Bounds without integrals for a linear rotor in an axial field

(a) A linear rotor has H = L² + V with V = cos θ + 4 cos²θ + 2 cos³θ, in units of its rotational constant. E₀ is its lowest energy with L_z = 1. Enclose E₀ between the extremes of local energies.
(b) As in (a), with V = cos θ + 4 cos²θ + 10 cos³θ.
(c) As in (a), with V = cos θ + 4 cos²θ + 16 cos³θ.

Bounds are rounded outwards (lower ones down, upper ones up). Gaps and percentages come from the rounded numbers as printed.

(a) Writing ψ = f(θ) sin θ e^(iϕ) turns H into −∇² + V on f, where ∇²f = f″ + 3f′ cot θ, with weight sin³θ, and V gains the constant 2. With c = cos θ ∈ [−1, 1] and the constant 2 included, V = 2c³ + 4c² + c + 2.

The positive function φ = exp(−∫W dθ) has the local energy U = Hφ/φ = V + div W − W², where div W = W′ + 3W cot θ. Barta's inequality gives E₀ ≥ inf U. If φ has finite energy, its energy is an average of U, so E₀ ≤ sup U too.

With W = (bc + a) sin θ, U = b²c⁴ + (2ab + 2)c³ + (a² − b² + 5b + 4)c² + (−2ab + 4a + 1)c − a² − b + 2, and inf U is largest near a = −0.270 and b = −0.433. For W = (−c/3 − 1/6) sin θ,
  div W = −5c²/3 − 2c/3 + 1/3 and W² = −c⁴/9 − c³/9 + c²/12 + c/9 + 1/36
  U = c⁴/9 + 19c³/9 + 9c²/4 + 2c/9 + 83/36
  U − 9/4 = c⁴/9 + 19c³/9 + 9c²/4 + 2c/9 + 1/18 = (2/9)(c + 1/2)² + c²(c + 1)(c/9 + 2) + c²/36 ≥ 0
so E₀ ≥ 9/4 = 2.25.

The same form can make sup U small instead. For W = (−c − 1/2) sin θ,
  div W = −5c² − 2c + 1 and W² = −c⁴ − c³ + 3c²/4 + c + 1/4
  U = c⁴ + 3c³ − 7c²/4 − 2c + 11/4
  25/8 − U = −c⁴ − 3c³ + 7c²/4 + 2c + 3/8 = (c + 1/3)²[(1 − c)(c + 10/3) + 1/36] + (1/18)(c + 1/6)² ≥ 0
so E₀ ≤ 25/8 < 3.13. Here φ is smooth and bounded.

So 2.25 ≤ E₀ ≤ 3.13, a gap of 33% of the height above the bottom of the well (2.69). Numerically (uncertified) E₀ ≈ 2.623. On the same scale the lower bound misses it by 14%, and the upper by 19%.

(b) With c = cos θ ∈ [−1, 1] and the constant 2 included, V = 10c³ + 4c² + c + 2.

With W = (bc² + a) sin θ, U = b²c⁶ + (2ab − b²)c⁴ + (6b + 10)c³ + (a² − 2ab + 4)c² + (4a − 2b + 1)c + 2 − a², and inf U is largest near a = −0.618 and b = −1.07. For W = (−9c²/8 − 5/8) sin θ,
  div W = −27c³/4 − c/4 and W² = −81c⁶/64 − 9c⁴/64 + 65c²/64 + 25/64
  U = 81c⁶/64 + 9c⁴/64 + 13c³/4 + 191c²/64 + 3c/4 + 103/64
  U − 23/15 = (c + 1/6)²[(c + 2/3)²[(81/64)(c − 5/6)² + 207/128] + (101c/128 + 2483/3072)] + (23c/1024 + 12593/552960) ≥ 0
so E₀ ≥ 23/15 > 1.53.

The same form can make sup U small instead. For W = (−c² − 5/3) sin θ,
  div W = −6c³ − 14c/3 and W² = −c⁶ − 7c⁴/3 + 5c²/9 + 25/9
  U = c⁶ + 7c⁴/3 + 4c³ + 31c²/9 − 11c/3 − 7/9
  19/3 − U = (1 − c)[(c + 1)[(36/61)(c + 61/18)² + c⁴ + 502c²/183] + 1/3] ≥ 0
so E₀ ≤ 19/3 < 6.34. Here φ is smooth and bounded.

So 1.53 ≤ E₀ ≤ 6.34, a gap of 55% of the height above the bottom of the well (8.77). Numerically (uncertified) E₀ ≈ 1.769. On the same scale the lower bound misses it by 2.7%, and the upper by 52%.

(c) With c = cos θ ∈ [−1, 1] and the constant 2 included, V = 16c³ + 4c² + c + 2.

With W = ac sin θ, U = a²c⁴ + 16c³ + (−a² + 5a + 4)c² + c + 2 − a, and inf U is largest near a = 2.59. For W = (8c/3) sin θ,
  div W = 40c²/3 − 8/3 and W² = 64c²/9 − 64c⁴/9
  U = 64c⁴/9 + 16c³ + 92c²/9 + c − 2/3
  U + 3/4 = 64c⁴/9 + 16c³ + 92c²/9 + c + 1/12 = (64/9)(c² + 9c/8 + 1/16)² + c²/3 + 1/18 ≥ 0
so E₀ ≥ −3/4 = −0.75.

The same form can make sup U small instead. For W = −4c sin θ,
  div W = 4 − 20c² and W² = 16c² − 16c⁴
  U = 16c⁴ + 16c³ − 32c² + c + 6
  7 − U = −16c⁴ − 16c³ + 32c² − c + 1 = (1 − c)[c²(16c + 32) + 1] ≥ 0
so E₀ ≤ 7. Here φ is smooth and bounded.

With W = (bc² + a) sin θ, U = b²c⁶ + (2ab − b²)c⁴ + (6b + 16)c³ + (a² − 2ab + 4)c² + (4a − 2b + 1)c + 2 − a², and inf U is largest near a = −1.32 and b = −1.73. For W = (−11c²/6 − 4/3) sin θ,
  div W = −11c³ − 5c/3 and W² = −121c⁶/36 − 55c⁴/36 + 28c²/9 + 16/9
  U = 121c⁶/36 + 55c⁴/36 + 5c³ + 8c²/9 − 2c/3 + 2/9
  U − 2/15 = (c + 7/10)²[(c − 1/5)²[(121/36)(c − 1/2)² + 3869/1800] + 2(c − 21/200)² + 449/36000] + (1/64)(c − 2/3)² + (643/100000 − 3533c/900000) ≥ 0
so E₀ ≥ 2/15 > 0.13.

So 0.13 ≤ E₀ ≤ 7.00, a gap of 51% of the height above the bottom of the well (13.4). Numerically (uncertified) E₀ ≈ 0.367. On the same scale the lower bounds −0.75 and 0.13 miss it by 8.3% and 1.8%, and the upper by 50%.